Size consistency of a 2-RDM bound: 3 electrons in 3 orbitals of the aminomethyl radical with the three bonds at C each 24° out of plane, far from 4 electrons in 3 orbitals of nitrous oxide with its N1–N2 bond stretched to 1.30 Å

A. The aminomethyl radical (CH₄N, SMILES [CH2]N), with the three bonds at C each 24° out of plane. Bond lengths in Å: C–N 1.39; C–H3 1.07. We keep 3 electrons in 3 localized ROHF/6-31G* orbitals of the doublet, and freeze the other 14. Filled in the mean field: 1 = σ(C–H3). Half filled: 2 = π*(C–N). Empty: 3 = σ*(C–H3).

B. Nitrous oxide (N₂O, SMILES [N-]=[N+]=O, with its heavy atoms numbered from the left), with its N1–N2 bond stretched from 1.11 to 1.30 Å. Bond lengths in Å: N2–O 1.15. We keep 4 electrons in 3 localized RHF/6-31G orbitals, and freeze the other 18. Filled in the mean field: 4 = p(O), 5 = π(N1–N2). Empty: 6 = π*(N1–N2–O).

H = Σ h_pq E_pq + ½ Σ (pq|rs)(E_pq E_rs − δ_qr E_ps), where E_pq = a_p†a_q + b_p†b_q, and a and b annihilate up and down electrons. Our bounds are for this finite model, defined by these rounded integrals, with h_pq = h_qp, (pq|rs) = (qp|rs) = (rs|pq) and all others zero. All energies are in millihartree.
h11 = −1798, h22 = −1204, h33 = −875, h44 = −1903, h55 = −1741, h66 = −1492, h12 = −15, h13 = −95, h23 = −44, h45 = −187, h46 = −26, h56 = 156
(11|11) = 702, (11|22) = 440, (11|33) = 638, (22|22) = 542, (22|33) = 442, (33|33) = 633, (44|44) = 659, (44|55) = 323, (44|66) = 426, (55|55) = 528, (55|66) = 505, (66|66) = 529
(12|12) = 36, (13|13) = 151, (23|23) = 31, (45|45) = 31, (46|46) = 114, (56|56) = 161
(11|12) = −21, (11|13) = 8, (11|23) = 36, (22|12) = 36, (22|13) = 93, (22|23) = −9, (33|12) = −23, (33|13) = −2, (33|23) = 24, (44|45) = 31, (44|46) = 145, (44|56) = −81, (55|45) = 3, (55|46) = −94, (55|56) = 6, (66|45) = 18, (66|46) = −44, (66|56) = −32
(12|13) = 29, (12|23) = 12, (13|23) = −25, (45|46) = 1, (45|56) = −68, (46|56) = −18

A and B are so far apart that they don't interact, but we treat them as one system, with one electron added, so N = 8. Does the error of a lower bound add over the two, and how cheaply can we bound the energy E of the lowest singlet to within 0.3, using no density matrix that covers a whole molecule? The variational 2-RDM (two-electron reduced density matrix) lower bound, or bootstrap, is a semidefinite program. Its unknowns are the one- and two-body moments (expectation values), and it minimizes ⟨H⟩ under conditions that the true state meets. The moments that it finds, the minimizer, need not be those of any state. They can be taken real, and averaged over spin rotations, the changes of orbitals' signs that leave H unchanged and a common phase of A's orbitals. We start with the sum rules ⟨N⟩ = 8, ⟨E_pq N⟩ = 8⟨E_pq⟩ and ⟨S²⟩ = 0, and with ⟨O†O⟩ ≥ 0 for every O that removes two electrons (the P condition), adds two (Q) or moves one (G). At each step we try further conditions, going on to larger ones, up to a limit, if none gains much. We shortlist them by their results, and from that list keep the cheapest that meets the target, or else the cheapest that gains at least three quarters as much as the best.

For orbital 1, say, α1 = a1†a1, β1 = b1†b1, α1′ = 1 − α1, n1 = E11, m1 = 2 − n1, q1 = n1 − 1, S1 is its spin, and z1, s1 and d1 project on zero, single and double occupation. A configuration lists the number of electrons in each orbital. The upper bound comes from a trial state, here the lowest singlet eigenvector, at −8049.834. Its main configurations, with their weights rounded down, are 210221 98.1%, 012221 0.70%, 210122 0.53%, 210212 0.45%, 021221 0.05%, 111221 0.04%. Numbers are computed in floating point unless they are called proved. Proved bounds are rounded outwards. Unproved energies and gains can be off by 1 in their last digit, as we round them so that they add up. Working uses the printed numbers, an expectation value given without working uses the unrounded moments, and a 0 may be a small number rounded.

The best way to share the electrons is A with 3 electrons and spin ½, at −3268.283, and B with 5 electrons and spin ½, at −4781.551. On each alone, P, Q and G leave gaps of 0.260 and 0.000, which add up to 0.260. H has no terms that link A and B, so equally good minimizers can differ in the moments that do, and a difference or violation there may cost no energy.

Step 1. P, Q and G give −8057.784, which leaves a gap of 7.950. We show a few of the moments, rounded, in units of 10⁻⁴. We mostly pick ones that differ a lot from the trial state's, or that a test below depends on.
moment | meaning | trial state | minimizer
q2 | excess electrons in π*(C–N) of A | 2 | 1722
q6 | excess electrons in π*(N1–N2–O) of B | 99 | −1282
s2 | π*(C–N) of A singly occupied | 9991 | 8275
m1n3 | holes in σ(C–H3) of A times electrons in σ*(C–H3) of A | 308 | 683
m5q6 | holes in π(N1–N2) of B times excess electrons in π*(N1–N2–O) of B | 46 | 612
q2n3 | excess electrons in π*(C–N) of A times electrons in σ*(C–H3) of A | −2 | −360
E65² | a pair from π(N1–N2) of B to π*(N1–N2–O) of B | 0 | −799
Against the trial state, the minimizer changes the terms of H that move no electrons by +26.21. Among the others, it saves most on moving a pair from π(N1–N2) of B to π*(N1–N2–O) of B (−12.87), then a pair from σ(C–H3) of A to σ*(C–H3) of A (−8.06), then an electron from p(O) of B to π(N1–N2) of B (−5.90).

From the trial state to the minimizer, A's mean number of electrons goes 3.0000 → 3.2079, its variance 0.0000 → 0.0554 and its squared spin 0.7500 → 0.6760. A's energy changes by +33.1624, and B's by −41.1126.

At each step we separately build a bound on each molecule's own energy, and may reserve a numbered test for one of them, even if other kinds of test promise more. To find the other numbered tests, we scan thousands of simple inequalities at the minimizer, and pick a few that it breaks, favouring short ones with a large estimated gain.

(1) X = β2 + α3 − α1′ takes integer values, so X(X − 1) ≥ 0.
⟨½X(X − 1)⟩ = ⟨α1′ − α1′β2 − α1′α3 + β2α3⟩ = 173 − 138 − 172 + 62 = −75, which is impossible. The trial state gives 3.2.

(2) X = n3 + m5 − m1 − q6 takes integer values, so X² ≥ X.
⟨X⟩ = ⟨n3 + m5 − m1 − q6⟩ = 703 + 612 − 346 − (−1282) = 2251
⟨X²⟩ = ⟨1 + m1 + n3 + m5 + 2 z1 + 2 d3 + 2 z5 − s6 − 2 m1n3 − 2 m1m5 + 2 m1q6 + 2 n3m5 − 2 n3q6 − 2 m5q6⟩ = 10000 + 346 + 703 + 612 + 2(138) + 2(162) + 2(117) − 8550 − 2(683) − 2(10) + 2(−198) + 2(131) − 2(202) − 2(612) = 797
⟨½X(X − 1)⟩ = ½(797) − ½(2251) = −727, which is impossible. The trial state gives 59.

(3) Let F be the part of H on molecule B.
Diagonalizing it for each number of electrons and spin that can occur there, and rounding down to eighths, shows that F is at least: (0, 0) 0, (1, ½) −2034.125, (2, 0) −3554.625, (2, 1) −3388.5, (3, ½) −4467.75, (3, 3/2) −4188, (4, 0) −4921.25, (4, 1) −4774.125, (5, ½) −4781.625, (6, 0) −4152.
With X = n4 + n5 + n6 − 5, it follows that F ≥ L = −4781.625 + 140 X. This is a subsystem constraint.
As plain numbers, the minimizer has ⟨F⟩ = −4822.66 and ⟨X⟩ = −0.2079, so ⟨F − L⟩ = −4822.66 + 4781.625 − 140(−0.2079) ≈ −11.93, which is impossible. The trial state gives 0.07.

Erdahl's T1 condition is ⟨O†O + OO†⟩ ≥ 0 for any sum O of products of three annihilators. The three-body terms cancel. T2 is like T1, but for products of a creator followed by two annihilators. T2′ extends T2 by letting each of its two squares add its own single annihilators, on any of the same orbitals, to O. Braces limit O to some orbitals. Three sets in braces give the orbitals for each of O's three factors. Doublet or quartet limits O to that spin. We can ask that a few orbitals have a positive reduced density matrix, with only the electron numbers and spins that the other orbitals can complete. Its higher moments are new unknowns, shared with any other condition on those orbitals.
A condition's cost is its number of Lagrange multipliers: one for an equation or inequality, and r(r + 1)/2 for each spin block with r rows, which makes 2034 for P, Q and G. Its least eigenvalue is that of its matrix at the current minimizer, in the moments' units, with a row for each distinct product of operators. Its gain is the rise in the bound when we add it and solve again. A density matrix has a row for each allowed state. Higher moments are chosen to make the least eigenvalue as large as possible, even where kept conditions share them.
We usually include T1 or T2 on one whole molecule, drawn at random. To search for good orbitals for another condition, we estimate the gains of many choices, solve with up to three of the most promising, and list the best. Other candidates may just take the orbitals of a numbered test. In all we solve with 15 conditions, and list 9.
condition | cost | least eigenvalue | gain
(3) alone | 1 | – | 5.527
(1) alone | 1 | – | 3.447
(2) alone | 1 | – | 4.306
T1 on {4,5,6} | 37 | −331 | 6.512
T2′ on {3,6} | 81 | −57 | 0.577
density matrix of {1,3,6} | 91 | −16 | 6.142
density matrices of {1,3,6} and {2,3,6} | 182 | −21 | 6.803
quartet T2 on {4,6}†{1,3,5,6}{2,3,5,6} | 210 | −234 | 6.400
T1 on {1,2,3,4} | 220 | −197 | 7.577
We keep T1 on {4,5,6}, and the gap falls to 1.438.

Step 2.
moment | meaning | trial state | minimizer
q2 | excess electrons in π*(C–N) of A | 2 | 315
s2 | π*(C–N) of A singly occupied | 9991 | 9684
z1 | σ(C–H3) of A empty | 77 | 93
S1·S2 | spin correlation of σ(C–H3) of A and π*(C–N) of A | −2 | 34
E31² | a pair from σ(C–H3) of A to σ*(C–H3) of A | −1684 | −1803

A's mean number of electrons goes 3.0000 → 3.0324, its variance 0.0000 → 0.0161 and its squared spin 0.7500 → 0.7372. A's energy changes by +2.366, and B's by −3.804.

(4) The spin of π*(C–N) of A can couple to σ(C–H3) of A only while that holds one electron, and S1·S2 is −¾ in a singlet and ¼ in a triplet. So S1·S2 ≤ ¼ s1.
⟨¼ s1 − S1·S2⟩ = ¼(3) − 34 ≈ −33, which is impossible. The trial state gives 4.3.

(5) X = α2 + β2 + β3 − α1′ − 1 takes integer values, so X(X − 1) ≥ 0.
⟨½X(X − 1)⟩ = ⟨1 + 2 α1′ − α2 − β2 − β3 − α1′α2 − α1′β2 − α1′β3 + α2β2 + α2β3 + β2β3⟩ = 10000 + 2(95) − 5158 − 5158 − 99 − 40 − 63 − 94 + 316 + 27 + 39 = −40, which is impossible. The trial state gives 2.6.

We solve with 11 conditions, and list 8.
condition | cost | least eigenvalue | gain
(5) alone | 1 | – | 0.694
doublet T1 on {1}{2}{1,2,3} | 10 | −58 | 1.131
(4) for every choice of orbitals | 30 | – | 0.657
quartet T2 on {1,3,6} | 45 | −28 | 0.558
(5) for every choice of orbitals | 60 | – | 0.694
density matrix of {1,3,6} | 91 | −3.3 | 0.611
T1 on {1,2,3,4} | 220 | −64 | 1.435
T1 on {1,2,3,5} | 220 | −64 | 1.435
We keep T1 on {1,2,3,4}, and the gap falls to 0.003.

In place of our additions, the density matrices of {1,2,3} and {4,5,6} would treat each molecule exactly, cost 182 and leave 0.000. Since H conserves A's number of electrons, we could also fix it with further sum rules, and take the least of the bounds for all possible numbers. For those nearest the trial state's, P, Q and G alone then give −7078.627 for 2, −8050.095 for 3 and −8019.768 for 4.

Our two additions cost 257, and meet the target. Leaving out each addition in turn would lose 0.370 and 1.435. For comparison, P, Q and G would leave 0.002 with all of T1 at a cost of 2695, or 0.000 with all of T2′ at a cost of 30201.

For the conditions that we kept, the Lagrange multipliers write H as a constant plus terms with nonnegative expectation values (a sum-of-squares certificate, too long to print). Rounding them and the trial state, checking in exact arithmetic and rounding the result outwards proves −8049.838 ≤ E ≤ −8049.834.
Evaluating the certificate in the trial state shows where the remaining gap is, rounded so as to add up: 0.003 in G. The other conditions have under 0.001 each.